Free energy of the face-cubic ferromagnet on the dual bow-tie lattice

The infinite dual bow-tie lattice has sites A, B and C in each cell (x,y). The bonds are A–B, A–B(1,0), A–C(0,−1), B–C, B–C(−1,0) and their translates, where a bare letter means cell 0. Each site has a unit vector along one of the axes X, Y, Z or their opposites x, y, z, and cᵢⱼ is the scalar product of two of them. The Boltzmann weight has a factor (5/2)^cᵢⱼ for each bond. Z sums these weights on a box of N sites with free boundaries. Bound p = lim (ln Z)/N, which is −βf per site.

Bounds are rounded outwards (lower ones down, upper ones up). Gaps and percentages come from the printed numbers.

Give the states X, Y, Z, x, y, z independent probabilities (4/35, 4/35, 1/35, 4/35, 4/35, 18/35) on A and C; (5/51, 5/51, 1/51, 5/51, 5/51, 10/17) on B. By Gibbs–Bogoliubov, p is at least any state's entropy plus its mean log weight, here 1.3901 + 0.4469 ln(5/2), so p ≥ 1.7995.

Order the sites by y, then x, then letter, and write the weight as a product of one factor W per site, which depends on that site and on a few earlier ones, its shield. Summing over the last site turns its W into a number R(shield), and so on backwards, so each site multiplies Z by between min R and max R. Moving a positive factor from some sites in one W to their translates in another leaves p unchanged, and can make R more even. Each site is numbered 0, and its shield 1, 2, … is the first k of its list, but always includes those before the semicolon, with which it interacts.
A: C(0,−1); C(−1,0), A(−1,0), C(1,−1), C(2,−1), C(3,−1)
B: A, C(−1,0), A(−1,0); C(1,−1), C(2,−1), C(−2,0)
C: B; A, C(1,−1), C(−1,0), C(2,−1), C(−2,0)
Shield states are listed up to rotations and reflections of all the spins together.

With nothing moved, only the sites that interact with site 0 matter.
A: W = (5/2)^c₀₁, and R = 5/2 + 4 + 2/5 = 69/10 always.
B: W = (5/2)^(c₀₁ + c₀₂ + c₀₃), so R(XXX) = 15.63 + 4 + 0.06 = 19.69, R(XXY) = R(XYX) = R(XYY) = 6.25 + 2.50 + 2 + 0.16 + 0.40 = 11.31, R(XYZ) = 3×2.500 + 3×0.400 = 8.700, and otherwise R = 6.900.
C: W = (5/2)^c₀₁, and R = 5/2 + 4 + 2/5 = 69/10 always.
Hence, rounding outwards, 69/10 × 6.900 × 69/10 ≤ e^(3p) ≤ 69/10 × 19.69 × 69/10, and 1.931 ≤ p ≤ 2.282.

At k = 2, move factors from 1,2 of B to 0,2 of A; 2,3 of B to 0,2 of C and 1,2 of C to 0,1 of B.
A: W = (5/2)^c₀₁ · (4/3)^c₀₂, so R(XX) = 10/3 + 4 + 3/10 = 229/30, R(XY) = 5/2 + 4/3 + 2 + 2/5 + 3/4 = 419/60, R(Xx) = 15/8 + 4 + 8/15 = 769/120.
B: W = (5/2)^(c₀₁ + c₀₂ + c₀₃) · (3/4)^c₁₂ · (7/9)^c₂₃ · (12/11)^c₀₁, so R(XXX) = 9.943 + 4×0.583 + 0.034 ≈ 12.31, R(XXY) = 8.899, R(XXx) = 2.6299 + 4×0.9643 + 0.3536 ≈ 6.841, R(XYX) = 11.86, R(XYY) = 8.948, R(XYZ) = 8.894, R(XYx) = 6.908, R(XYy) = 9.121, R(XxX) = 12.16, R(XxY) = 9.210, R(Xxx) = 6.977.
C: W = (5/2)^c₀₁ · (9/7)^c₀₂ · (11/12)^c₁₂, so R(XX) = 2.9464 + 4×0.9167 + 0.2852 ≈ 6.898, R(XY) = 2.50000 + 1.28571 + 2 + 0.40000 + 0.77778 ≈ 6.963, R(Xx) = 2.121 + 4×1.091 + 0.561 = 7.046.
Hence, rounding outwards, 769/120 × 6.840 × 6.898 ≤ e^(3p) ≤ 229/30 × 12.32 × 7.046, and 1.903 ≤ p ≤ 2.166.

At k = 3, move factors from 1,2 of A to 3,0 of C; 2,3 of A to 0,2 of C; 1,2 of B to 0,2 of A; 1,3 of B to 0,3 of A; 2,3 of B to 0,2 of C and 1,2 of C to 0,1 of B.
A: W = (5/2)^c₀₁ · (11/12)^c₁₂ · (35/36)^c₂₃ · (4/3)^(c₀₂ + c₀₃), so R(XXX) = 7.726, R(XXY) = 7.074, R(XXx) = 6.506, R(XYX) = 7.717, R(XYY) = 7.039, R(XYZ) = 7.067, R(XYx) = 6.492, R(XYy) = 7.097, R(XxX) = 2.805 + 4×1.122 + 0.449 = 7.742, R(XxY) = 7.082, R(Xxx) = 1.4915 + 4×1.0606 + 0.7542 ≈ 6.488.
B: W = (5/2)^(c₀₁ + c₀₂ + c₀₃) · (3/4)^(c₁₂ + c₁₃) · (10/13)^c₂₃ · (13/12)^c₀₁, so R(XXX) = 9.081, R(XXY) = R(XYX) = 8.864, R(XXx) = R(XYy) = R(XxX) = 9.201, R(XYY) = 2.0833 + 4.8077 + 2×0.7692 + 0.2840 + 0.1231 ≈ 8.837, R(XYZ) = 8.878, R(XYx) = R(XxY) = 9.209, R(Xxx) = 0.5926 + 4×1.3675 + 3.1558 ≈ 9.218.
C: W = (5/2)^c₀₁ · (12/11)^c₀₃ · (36/35)^c₀₂ · (13/10)^c₀₂ · (12/13)^c₁₂, so R(XXX) = 3.3662 + 4×0.9231 + 0.2531 ≈ 7.312, R(XXY) = 7.061, R(XXx) = 6.822, R(XYX) = 7.179, R(XYY) = 7.044, R(XYZ) = 6.993, R(XYx) = 2.292 + 1.337 + 2 + 0.436 + 0.748 = 6.813, R(XYy) = 6.942, R(XxX) = 7.074, R(XxY) = 6.946, R(Xxx) = 6.822.
Hence, rounding outwards, 6.488 × 8.836 × 6.813 ≤ e^(3p) ≤ 7.743 × 9.219 × 7.312, and 1.989 ≤ p ≤ 2.086.

At k = 4, move factors from 1,3 of A to 4,0 of A; 1,2 of A to 3,0 of C; 2,3 of A to 0,2 of C; 1,2 of B to 0,2 of A; 1,3 of B to 0,3 of A; 2,3 of B to 0,2 of C and 1,2 of C to 0,1 of B.
A: W = (5/2)^c₀₁ · (13/12)^(c₀₄ − c₁₂ − c₁₃) · (36/37)^c₂₃ · (4/3)^(c₀₂ + c₀₃). The 48 sums run from R(XYYx) = 2.245 + 1.730 + 2×0.973 + 0.422 + 0.547 = 6.890 to R(XXXX) = 3.992 + 4×0.829 + 0.172 = 7.480.
B: W = (5/2)^(c₀₁ + c₀₂ + c₀₃) · (3/4)^(c₁₂ + c₁₃) · (10/13)^c₂₃ · (13/12)^c₀₁. The 48 sums run from R(XYYX) = 2.0833 + 4.8077 + 2×0.7692 + 0.2840 + 0.1231 ≈ 8.837 to R(XxxX) = 0.5926 + 4×1.3675 + 3.1558 ≈ 9.218.
C: W = (5/2)^c₀₁ · (13/12)^(c₀₃ − c₁₂) · (37/36)^c₀₂ · (13/10)^c₀₂. The 48 sums run from R(XYxX) = 2.3077 + 1.3361 + 2 + 0.4333 + 0.7484 ≈ 6.826 to R(XXXX) = 3.3403 + 4×0.9231 + 0.2551 ≈ 7.288.
Hence, rounding outwards, 6.889 × 8.836 × 6.825 ≤ e^(3p) ≤ 7.481 × 9.219 × 7.288, and 2.009 ≤ p ≤ 2.074.

Next, arbitrary moved factors are optimized for each side separately, the lower one by a local search. The upper bound is then the Markov entropy decomposition, which replaces the entropy per site by that of a site given its shield. Gaps are relative to Δ = p − 1.7918, the gain over uniformly random states, which is 0.243 at the midpoint of the best bounds.
k | shield states | p ≥ | p ≤ | gap/Δ | time
1 | 13 | 1.931 | 2.282 | 144% | 0.1 s
2 | 17 | 1.941 | 2.149 | 86% | 0.1 s
3 | 33 | 2.002 | 2.069 | 28% | 0.2 s
4 | 144 | 2.028 | 2.041 | 5.3% | 0.8 s
5 | 708 | 2.0325 | 2.0366 | 1.7% | 30 s
6 | 3,744 | 2.0332 | 2.0359 | 1.1% | 16 s

Adding C(1,−1) for A, C(1,−1) for B and C(−1,0) for C at k = 4 divides the gap by 5.2, while adding C(3,−1) for A, C(−2,0) for B and C(−2,0) for C at k = 6 removes 34% of it. The Bethe approximation, 2.0247, lies 3.5% of Δ below the best lower bound. At k = 4, the upper bound is 2.282 with nothing moved, no better with one-site factors, 2.044 with pairs and 2.041 with triples, as with all factors.

The local distribution that attains the k = 6 upper bound has, uncertified, ⟨cᵢⱼ⟩ = 0.338, against 0.268 in the product state. With the weight (5/2)^(cᵢⱼ) changed to w^(cᵢⱼ), the bounds on p are these.
w | product state ≥ | k = 4 ≥ | k = 4 ≤
4/3 | 1.791 | 1.814817 | 1.814851
5/3 | 1.791 | 1.86479 | 1.86541
2 | 1.791 | 1.9267 | 1.9297
5/2 | 1.799 | 2.028 | 2.041
3 | 1.964 | 2.131 | 2.166
4 | 2.360 | 2.374 | 2.447
6 | 2.999 | 3.002 | 3.017